Building the Kantorovich potential of six electrons on 6 sites of a triangular lattice

A finite lattice model has six electrons, at most two per site. Along two unit vectors at 60°, the sites are A (1,0), B (0,1), C (1,1), D (0,2), E (1,2), F (0,3):

   A
  B C
   D E
    F

The Coulomb pair energy 60/r is rounded to w = 60, 35, 30, 23 at squared distances r² = 1, 3, 4, 7. A pair on one site has w = 120. The mean occupations are ρ = A 0.3, B 0.5, C 0.6, D 1.2, E 1.5, F 1.9. A plan is a mixture of configurations (lists of occupied sites) with these means, and V is the least mean repulsion of any plan. No quantum state with these occupations has less.

The pair energies are
    A   B   C   D   E   F
A 120  60  60  35  30  23
B     120  60  60  35  30
C         120  60  60  35
D             120  60  60
E                 120  60
F                     120

Given any potential u on the sites, call a configuration's repulsion minus its sum of u its net energy. If c is the lowest of the 141 net energies, averaging gives V ≥ c + Σ u_i ρ_i. Start from the Hartree potential Σ_j w_ij ρ_j, rounded: u = A 233, B 296, C 349, D 425, E 429, F 433. The lowest is BCDEFF, with c = 825 − 296 − 349 − 425 − 429 − 433 − 433 = −1540, so V ≥ −1540 + 2403.5 = 863.5.

If every lowest configuration has at most k electrons in a set S, but ρ(S) > k, raising u on S by δ gains δ(ρ(S) − k), until a fuller configuration ties. Each step scans many sets for an S with a large gain. It lists the configurations that are lowest, then one that ties with them soonest and its present net energy.
1. S = ACDE has ρ = 3.6 but gets 3 from BCDEFF. CDEEFF has 4 there, at 970 − 349 − 425 − 429 − 429 − 433 − 433 = −1528, so δ = 12. Now u = (245, 296, 361, 437, 441, 433), c = −1576, V ≥ 870.7.
2. S = ABDE has ρ = 3.5 but gets 3 from BCDEFF, CDEEFF. BDEEFF has 4 there, at 910 − 296 − 437 − 441 − 441 − 433 − 433 = −1571, so δ = 5. Now u = (250, 301, 361, 442, 446, 433), c = −1591, V ≥ 873.2.
3. S = AD has ρ = 1.5 but gets 1 from BCDEFF, BDEEFF, CDEEFF. ADEEFF has 2 there, at 861 − 250 − 442 − 446 − 446 − 433 − 433 = −1589, so δ = 2. Now u = (252, 301, 361, 444, 446, 433), c = −1593, V ≥ 874.2.
4. S = D has ρ = 1.2 but gets 1 from ADEEFF, BCDEFF, BDEEFF, CDEEFF. ADDEEF has 2 there, at 873 − 252 − 444 − 444 − 446 − 446 − 433 = −1592, so δ = 1. Now u = (252, 301, 361, 445, 446, 433), c = −1594, V ≥ 874.4.
5. S = DF has ρ = 3.1 but gets 3 from ADDEEF, ADEEFF, BCDEFF, BDEEFF, CDEEFF. CDDEFF has 4 there, at 970 − 361 − 445 − 445 − 446 − 433 − 433 = −1593, so δ = 1. Now u = (252, 301, 361, 446, 446, 434), c = −1597, V ≥ 874.5.

The lowest configurations can now be mixed into ρ, and such a plan attains the bound:
probability | configuration | repulsion | sum of u
0.4 | BCDEFF | 825 | 2422
0.2 | ADEEFF | 861 | 2458
0.1 | ADDEEF | 873 | 2470
0.1 | BDEEFF | 910 | 2507
0.1 | CDDEFF | 970 | 2567
0.1 | CDEEFF | 970 | 2567
Hence V = 0.4·825 + 0.2·861 + 0.1·873 + 0.1·910 + 0.1·970 + 0.1·970 = 874.5, which is 326.16 below the mean field, ½Σ_ij w_ij ρ_i ρ_j = 1200.66. Relative to that 326.16, the gap was 3.4% initially, 1.2% after step 1, 0.092% after step 3 and 0.031% after step 4.

Other starting points would have given:
trial potential | u, rounded | lowest | V ≥ | gap
zero | 0, 0, 0, 0, 0, 0 | AABDEF, ABCEFF | 721 | 47%
the Fermi–Amaldi potential, 5/6 of Σ_j w_ij ρ_j | 194, 246, 290, 354, 357, 361 | BCDEFF | 857.4 | 5.2%
the potential of ρ less the one unit of charge nearest the site (its own first) | 155, 206, 253, 305, 309, 313 | BCDEFF | 851.5 | 7.1%